Three bosons on a ring with a barrier

Three bosons (ħ = m = 1) move in the continuum on a ring of circumference 8, with −4 ≤ x ≤ 4, in the potential v(x) = 0.2χ[−0.25, 0.25], where χ is 1 on its interval and 0 elsewhere. They have the Gaussian repulsion w(r) = 4 exp(−4r²) along the chord r = (8/π)|sin(πΔx/8)|. E is the lowest level without flux. What does a flux Φ of half a quantum do?

Bounds, including those on one-particle levels, are rounded outwards (lower ones down, upper ones up). Gaps come from the printed numbers.

The lowest one-particle levels are:
Φ | orbital | free wavenumber | energy to first order in v | certified at least
0 | 1 | 0 | 0 + 0.013 | 0.011
0 | 2, 3 | ±(1/4)π | 0.308 + 0.013 ± 0.012 | 0.308, 0.332
0 | 4, 5 | ±(1/2)π | 1.234 + 0.012 ± 0.011 | 1.234, 1.257
½ | 1, 2 | ±(1/8)π | 0.077 + 0.013 ± 0.012 | 0.077, 0.100
Dropping w gives E ≥ 3 × 0.011 = 0.033.

A preliminary trial state gives E ≤ 0.6. Bazley's inequality w ≥ P[P(w + c)⁻¹P]⁻¹P − c holds for any projection P and shift c > 0. If P keeps the orbital products with energy under the cutoff 0.6 + 3c, all others stay at or above 0.6, and a finite matrix gives the bound. Projected singly, the pairs in the orbitals (1,1,1), even or odd under exchange, would trade means for harmonic means:
pair | number | ⟨w⟩ | 1/⟨1/(w + 0.2)⟩ − 0.2
(1,1) even | 3 | 0.452 | 0.054
First order is about 0.033 + 3 × 0.452 ≈ 1.389. The cutoff 1.2 keeps ten states and gives 0.264. The best trial state's main configurations in the first eight orbitals have these uncertified weights.
orbitals | energy | in that matrix's lowest state | in the best trial state
(1,1,1) | 3 × 0.011 = 0.033 | 0.9344 | 0.7092
(1,2,2) | 0.011 + 2 × 0.308 = 0.627 | 0.0342 | 0.1027
(1,3,3) | 0.011 + 2 × 0.332 = 0.675 | 0.0285 | 0.0930
(2,3,4) | 0.308 + 0.332 + 1.234 = 1.874 | left out | 0.0284
(2,2,5) | 2 × 0.308 + 1.257 = 1.873 | left out | 0.0147
(1,4,4) | 0.011 + 2 × 1.234 = 2.479 | left out | 0.0128
(3,3,5) | 2 × 0.332 + 1.257 = 1.921 | left out | 0.0124
all others | – | 0.0029 | 0.0268

Rayleigh–Ritz gives upper bounds, and gaps are relative to w's effect, 0.557.
c | cutoff | states | lower | upper | gap | time
0.2 | 1.2 | 10 | 0.26 | 0.91 | 117% | 20 ms
0.7 | 2.7 | 25 | 0.48 | 0.63 | 27% | 20 ms
1.5 | 5.1 | 61 | 0.543 | 0.611 | 12% | 30 ms
3 | 9.6 | 158 | 0.579 | 0.595 | 2.9% | 30 ms
7 | 21.6 | 492 | 0.58947 | 0.58998 | 0.092% | 0.10 s
15 | 45.6 | 1419 | 0.5898107 | 0.5898152 | 0.00081% | 1.0 s
So 0.5898107 ≤ E ≤ 0.5898152. The trial state has ⟨Σw⟩ ≈ 0.238 and largest natural occupations 2.372, 0.265, 0.247, 0.055.

The same method encloses the other state.
state | bound without w | main orbitals and weight | lower | upper | minus E
lowest level at Φ = ½ | 0.231 | (1,2,2), 51% | 0.8111396 | 0.8111439 | [0.2213244, 0.2213332]
The flux raises the ground state by between 0.2213244 and 0.2213332.

Other repulsions give:
w | ground state at Φ = 0 | at Φ = ½ | shift
0.4 exp(−4r²) | [0.14986, 0.14997] | [0.37416, 0.37428] | [0.22419, 0.22442]
exp(−4r²) | [0.27728, 0.27765] | [0.50344, 0.50381] | [0.22579, 0.22653]
2 exp(−4r²) | [0.42241, 0.42304] | [0.64690, 0.64752] | [0.22386, 0.22511]
6 exp(−4r²) | [0.68217, 0.68244] | [0.90165, 0.90191] | [0.21921, 0.21974]